Closed-form bounds for a C₂₄H₁₈ hydrocarbon with four hexagons in the Hubbard model

The molecule is C₂₄H₁₈, with the SMILES C(C=Cc1cccc2ccc3ccccc3c12)=Cc1ccccc1. Its 24 carbons, numbered in that order, have one π orbital each, and the 27 bonds are 1–2–…–17, 18–19–…–24, 1–18, 4–17, 8–17, 11–16 and 19–24. The Hamiltonian is H = −t Σ hᵢⱼ + U Σ nᵢ↑nᵢ↓, where hᵢⱼ = Σσ (c†ᵢσ cⱼσ + h.c.) hops along a bond. Here t = 1 and U = 8, so energies are in units of t.

We bracket E₀, the lowest energy of this finite lattice model with 24 π electrons, from the bond graph and its spectrum. Working figures are rounded, while bounds come from interval arithmetic.

Bounds are rounded outwards (lower ones down, upper ones up), and working figures to the nearest. Gaps and percentages come from the printed bounds, and a percentage after “at least” is rounded down.

The graph is bipartite, with the 12 atoms 1, 3, 5, 7, 9, 11, 13, 15, 17, 19, 21 and 23 on one sublattice and 12 on the other, so by Lieb's theorem the ground state has spin 0. Its adjacency matrix A has no zero eigenvalues, and the eigenvalues are ±x, where y = x² solves y¹² − 27y¹¹ + 315y¹⁰ − … + 100 = 0. So x = 2.4728, 2.1579, 2.0178, 1.7350, 1.5279, 1.3424, 1.2556, 1.0903, 1, 0.8449, 0.6371 and 0.3542. Dropping the repulsion gives E₀ ≥ −2Σx ≥ −32.872.

At half filling the repulsion equals 4Σ(nᵢ − 1)². Shared equally among each atom's bonds, it leaves 27 dimers, whose lowest states are singlets at w/2 − √(w²/4 + 4), with w the mean of 8/degree over the two ends.

degrees | bonds | w | energy ≥
2 and 2 | 13 | 4 | −0.8285
2 and 3 | 10 | 10/3 | −0.9368
3 and 3 | 4 | 8/3 | −1.0704

These add up to −24.4201. Give each atom all of its repulsion and half of each hop. Its d neighbours act as one orbital with hopping √d/2, so that star's lowest energy is 2 − √(4 + d). With 18 of degree 2 and six of degree 3, E₀ ≥ −18×0.4495 − 6×0.6458 = −11.9658.

Langer and Mattis's bound splits H − 48 by spin, into two copies of Tσ + 2Σsᵢ(nᵢσ − ½), where Tσ is one spin's hopping and sᵢ = 2nᵢ,−σ − 1 = ±1 is conserved. With s the diagonal matrix of those signs, each is at least −½tr√(A² + 4 − 2(As + sA)). Changing sign on one sublattice reverses only the last term, so by concavity it can be dropped:
E₀ ≥ 48 − tr√(A² + 4) ≈ 48 − 2(3.1804 + 2.9422 + 2.8410 + 2.6477 + 2.5168 + 2.4087 + 2.3615 + 2.2779 + 2.2361 + 2.1711 + 2.0990 + 2.0311) = −11.4270, and the certified bound is E₀ ≥ −11.428.

For upper bounds, let the two spins fill the negative levels of −A with opposite staggered potentials ±Δ. At Δ = 3.7, with ω = √(x² + Δ²), each eigenvalue ±x contributes −x²/ω to the hopping energy and Δ/ω to the total staggered moment.

x | eigenvalues | ω | x²/ω | Δ/ω
2.4728 | 2 | 4.4503 | 1.3740 | 0.8314
2.1579 | 2 | 4.2833 | 1.0871 | 0.8638
2.0178 | 2 | 4.2144 | 0.9661 | 0.8779
1.7350 | 2 | 4.0866 | 0.7366 | 0.9054
1.5279 | 2 | 4.0031 | 0.5832 | 0.9243
1.3424 | 2 | 3.9360 | 0.4578 | 0.9400
1.2556 | 2 | 3.9072 | 0.4035 | 0.9470
1.0903 | 2 | 3.8573 | 0.3082 | 0.9592
1.0000 | 2 | 3.8328 | 0.2609 | 0.9654
0.8449 | 2 | 3.7952 | 0.1881 | 0.9749
0.6371 | 2 | 3.7545 | 0.1081 | 0.9855
0.3542 | 2 | 3.7169 | 0.0338 | 0.9955

The hopping energy is −13.0148, and the moment per atom is m = 0.93086. Each atom's double occupancy is (1 − mᵢ²)/4, and uneven moments only lower the total, so this spin-density wave's repulsion is at most 48(1 − m²) ≈ 6.4080, and E₀ ≤ −6.606. A self-consistent unrestricted determinant reaches −6.613, with |n↑ − n↓| = 0.94 (1, 2, 3, 5, 6, 7, 9, 10, 12, 13, 14, 15, 18, 20, 21, 22, 23, 24) and 0.91 (4, 8, 11, 16, 17, 19) on the atoms in brackets.

A product of singlets puts the six-electron ground state on the hexagons {4, 5, 6, 7, 8, 17}, {11, 12, 13, 14, 15, 16} and {19, 20, 21, 22, 23, 24} (at most −2.0481 each) and the two-electron one on 1–18, 2–3 and 9–10 (4 − √20 = −0.4721 each). The other six bonds average to zero, so E₀ ≤ −7.560.

With the product of singlets, −11.428 ≤ E₀ ≤ −7.560, a gap of 51% of that state's binding energy from separate atoms. A matrix-product state of bond dimension 200 reaches −8.638, so at least 27% of that gap is on the upper side. Redoing the closed-form constructions at other U, with Δ retuned (to 0, the free determinant, for U ≤ 2), gives:

U | E₀ ≥ | ≤ spin-density wave | ≤ product of singlets | gap to the best of these
0.5 | −30.052 | −29.871 | −27.122 | 0.61%
1 | −27.573 | −26.871 | −24.487 | 2.6%
2 | −23.472 | −20.871 | −19.936 | 12%
4 | −17.710 | −12.476 | −13.491 | 31%
16 | −6.410 | −3.356 | −3.919 | 64%